Local energies for the Bose–Hubbard model on an octahedron

The bonds ⟨ij⟩ are 1–2, 1–3, 1–4, 1–5, 2–3, 2–4, 2–6, 3–5, 3–6, 4–5, 4–6, 5–6. N bosons have H = −Σ t(bᵢ†bⱼ + bⱼ†bᵢ) + Σ U nᵢ(nᵢ − 1)/2. Enclose the lowest eigenvalue E₀ for
  (a) N = 4; t = 1; U = 1
  (b) N = 4; t = 1; U = 3

Bounds are rounded outwards (lower ones down, upper ones up). Percentages come from the rounded numbers as printed.

(a) Use the symmetric wavefunction ψ of the N positions, labelled by the sites' occupations. A hop from a site with n bosons then carries a factor n. No off-diagonal element is positive, so by Perron–Frobenius some ground state is nonnegative and has every symmetry. Up to the site permutations (1 2 3 6 5 4), (1 6) and (1 2 6 5), the amplitudes (with their weights) are ψ₁ on 400000 (6), ψ₂ on 310000 (96), ψ₃ on 300001 (24), ψ₄ on 220000 (72), ψ₅ on 211000 (288), ψ₆ on 210010 (144), ψ₇ on 210001 (288), ψ₈ on 200002 (18), ψ₉ on 111100 (288), ψ₁₀ on 110011 (72). The weight w counts the configurations that share an amplitude, times N!/Π nᵢ!. H is symmetric for the squared norm Σ wψ², and ⟨H⟩ = Σ wψ(Hψ)/Σ wψ². On the amplitudes, H acts as
  (Hψ)₁ = 6ψ₁ − 16ψ₂
  (Hψ)₂ = −ψ₁ + ψ₂ − ψ₃ − 3ψ₄ − 6ψ₅ − 3ψ₆
  (Hψ)₃ = −4ψ₂ + 3ψ₃ − 12ψ₇
  (Hψ)₄ = −4ψ₂ + 2ψ₄ − 8ψ₅ − 4ψ₇
  (Hψ)₅ = −2ψ₂ − 2ψ₄ − 3ψ₅ − 2ψ₆ − 2ψ₇ − 4ψ₉
  (Hψ)₆ = −2ψ₂ − 4ψ₅ + ψ₆ − 6ψ₇ − 4ψ₉
  (Hψ)₇ = −ψ₃ − ψ₄ − 2ψ₅ − 3ψ₆ − ψ₇ − ψ₈ − 4ψ₉ − 2ψ₁₀
  (Hψ)₈ = −16ψ₇ + 2ψ₈
  (Hψ)₉ = −4ψ₅ − 2ψ₆ − 4ψ₇ − 4ψ₉ − 2ψ₁₀
  (Hψ)₁₀ = −8ψ₇ − 8ψ₉
The row sums are −10, −13, −13, −14, −15, −15, −15, −14, −16, −16, so E₀ ≥ −16 (Gershgorin).

For any positive ψ, the lowest level is a weighted average of the entry-by-entry ratios Hψ/ψ, as the overlap of ψ with that nonnegative ground state shows. So the least ratio is a lower bound (Barta), while ⟨H⟩ is an upper bound. ψ = (7, 9, 10, 10, 11, 11, 11, 11, 12, 12) gives Hψ = (−102, −137, −138, −148, −163, −165, −169, −154, −182, −184), with ratios of about −14.57, −15.22, −13.8, −14.8, −14.82, −15, −15.36, −14, −15.17, −15.33. The least gives E₀ ≥ −169/11 ≥ −15.3637, and ⟨H⟩ = (−4284 − 118368 − 33120 − 106560 − 516384 − 261360 − 535392 − 30492 − 628992 − 158976)/(294 + 7776 + 2400 + 7200 + 34848 + 17424 + 34848 + 2178 + 41472 + 10368) ≤ −15.0743.

ψ = (35, 46, 48, 50, 55, 56, 57, 54, 62, 63) gives Hψ = (−526, −685, −724, −752, −831, −846, −861, −804, −934, −952), with ratios of about −15.03, −14.89, −15.08, −15.04, −15.11, −15.11, −15.11, −14.89, −15.06, −15.11. The least gives E₀ ≥ −136/9 ≥ −15.1112, and ⟨H⟩ = (−110460 − 3024960 − 834048 − 2707200 − 13163040 − 6822144 − 14134176 − 781488 − 16677504 − 4318272)/(7350 + 203136 + 55296 + 180000 + 871200 + 451584 + 935712 + 52488 + 1107072 + 285768) ≤ −15.0793.

Hence −15.1112 ≤ E₀ ≤ −15.0793, a gap of 0.21% of the trial energy's depth below the best unsymmetrized configuration (at 0). Numerically (uncertified) E₀ ≈ −15.0795, so the lower bound has over 99% of the slack.

(b) Now
  (Hψ)₁ = 18ψ₁ − 16ψ₂
  (Hψ)₂ = −ψ₁ + 7ψ₂ − ψ₃ − 3ψ₄ − 6ψ₅ − 3ψ₆
  (Hψ)₃ = −4ψ₂ + 9ψ₃ − 12ψ₇
  (Hψ)₄ = −4ψ₂ + 6ψ₄ − 8ψ₅ − 4ψ₇
  (Hψ)₅ = −2ψ₂ − 2ψ₄ − ψ₅ − 2ψ₆ − 2ψ₇ − 4ψ₉
  (Hψ)₆ = −2ψ₂ − 4ψ₅ + 3ψ₆ − 6ψ₇ − 4ψ₉
  (Hψ)₇ = −ψ₃ − ψ₄ − 2ψ₅ − 3ψ₆ + ψ₇ − ψ₈ − 4ψ₉ − 2ψ₁₀
  (Hψ)₈ = −16ψ₇ + 6ψ₈
  (Hψ)₉ = −4ψ₅ − 2ψ₆ − 4ψ₇ − 4ψ₉ − 2ψ₁₀
  (Hψ)₁₀ = −8ψ₇ − 8ψ₉
The row sums are 2, −7, −7, −10, −13, −13, −13, −10, −16, −16, so E₀ ≥ −16.

ψ = (2, 3, 3, 3, 4, 4, 4, 4, 5, 5) gives Hψ = (−12, −29, −33, −42, −52, −54, −56, −40, −70, −72), with ratios of about −6, −9.67, −11, −14, −13, −13.5, −14, −10, −14, −14.4. The least gives E₀ ≥ −72/5 = −14.4, and ⟨H⟩ = (−144 − 8352 − 2376 − 9072 − 59904 − 31104 − 64512 − 2880 − 100800 − 25920)/(24 + 864 + 216 + 648 + 4608 + 2304 + 4608 + 288 + 7200 + 1800) ≤ −13.5223.

ψ = (4, 7, 8, 9, 11, 12, 12, 10, 15, 16) gives Hψ = (−40, −92, −100, −110, −151, −154, −165, −132, −208, −216), with ratios of about −10, −13.14, −12.5, −12.22, −13.73, −12.83, −13.75, −13.2, −13.87, −13.5. The least gives E₀ ≥ −208/15 ≥ −13.8667, and ⟨H⟩ = (−960 − 61824 − 19200 − 71280 − 478368 − 266112 − 570240 − 23760 − 898560 − 248832)/(96 + 4704 + 1536 + 5832 + 34848 + 20736 + 41472 + 1800 + 64800 + 18432) ≤ −13.5858.

Hence −13.8667 ≤ E₀ ≤ −13.5858, a gap of 2.1% of the trial energy's depth below the best unsymmetrized configuration (at 0). Numerically E₀ ≈ −13.5961, so the lower bound has 96% of the slack.